Hydrogen in a spherical cavity with a screening cloud and a Neumann wall: Temple and Lehmann bounds

In atomic units, H = −½∇² − 1/r + 1.5 − ½r² acts in the 3D continuum region r < 1, with ∂ψ/∂r = 0 at r = 1. The terms after the first two are the potential of a uniform cloud of charge −1 that fills the ball. Enclose E, the second level with ℓ = 0. Levels are counted within that sector.

Bounds, including intermediate ones, are rounded outwards (lower ones down, upper ones up). Gaps and percentages come from the printed numbers.

If E < ρ ≤ E₃, the third level, then (H − E)(H − ρ) ≥ 0. That gives Temple's E ≥ ⟨H⟩ − variance/(ρ − ⟨H⟩) whenever ⟨H⟩ < ρ. A polynomial with two nodes whose local energy Hψ/ψ is proved to exceed 27.7 shows that E₃ does too. Rounding down, take ρ = 27.

Put r = x and write the radial function as f(x). On 0 < x < 1,
  Hf = [−x f″ − 2f′ − (2 − 3x + x³)f]/(2x).
The measure is x² dx, and f needs f′(1) = 0. The first three basis functions are
  f₁ = 1,  Hf₁ = −1/x + 3/2 − ½x²
  f₂ = 2x − x²,  Hf₂ = −2/x + 1 + 4x − (3/2)x² − x³ + ½x⁴
  f₃ = 3x² − 2x³,  Hf₃ = −9 + 9x + (13/2)x² − 3x³ − (3/2)x⁴ + x⁵
i, j | ⟨fᵢ, fⱼ⟩ | ⟨fᵢ, Hfⱼ⟩ | ⟨Hfᵢ, Hfⱼ⟩
1, 1 | 1/3 | −1/10 | 33/140
1, 2 | 3/10 | −13/210 | 2641/5040
2, 2 | 29/105 | 29/1260 | 35951/27720
1, 3 | 4/15 | −11/280 | 361/840
2, 3 | 1/4 | 22/315 | 13933/11088
3, 3 | 29/126 | 689/4620 | 23999/12012

The 2×2 secular equation 546ε² − 4550ε − 1623 = 0 has roots −0.34261 and 8.6760 (rounded up), so E ≤ 8.6760. Lehmann's vector, which maximizes the Temple bound, is near
  f = 8f₁ − 9f₂ = 8 − 18x + 9x²,
  Hf = 10/x + 3 − 36x + (19/2)x² + 9x³ − (9/2)x⁴,
with ⟨H⟩ = 1839/212 ≈ 8.6745 and variance 13.270. Subtracting 13.270/18.326 ≈ 0.7241 gives E ≥ 7.950.
The 3×3 secular equation 40656ε³ − 1561504ε² + 9936860ε + 3602661 = 0 has roots −0.34381, 8.5276 and 30.224 (rounded up), so E ≤ 8.5276. Lehmann's vector is near
  f = 10f₁ − 5f₂ − 7f₃ = 10 − 10x − 16x² + 14x³,
  Hf = 73 − 83x − 43x² + 26x³ + 8x⁴ − 7x⁵,
with ⟨H⟩ = 25056/2915 ≈ 8.5955 and variance 2.957. Subtracting 2.957/18.40 ≈ 0.1607 gives E ≥ 8.434.

More polynomials close the gap, which is given relative to Δ = E₃ − E ≈ 19.3:
functions | Ritz upper | Temple with Ritz's vector | Lehmann lower | gap/Δ | seconds
2 | 8.68 | 7.95 | 7.95 | 0.038 | 0.003
3 | 8.528 | 8.365 | 8.441 | 0.0045 | 0.003
4 | 8.4902 | 8.4845 | 8.4887 | 7.8e-5 | 0.004
5 | 8.48982 | 8.48933 | 8.48961 | 1.1e-5 | 0.006
7 | 8.489780776 | 8.489780609 | 8.489780693 | 4.3e-9 | 0.009

At ρ = 27, raising the lower bound from 8.441 to 8.489780693 closes 56% of the 3-function gap.

Local-energy bounds on the lowest level at four values of ℓ:
ℓ | lower | upper
0 | −0.344 | −0.343
1 | 2.014 | 2.015
2 | 5.487 | 5.488
3 | 10.118 | 10.119
So E lies above the lowest levels of ℓ = 0, 1 and 2, and below every level of ℓ = 3.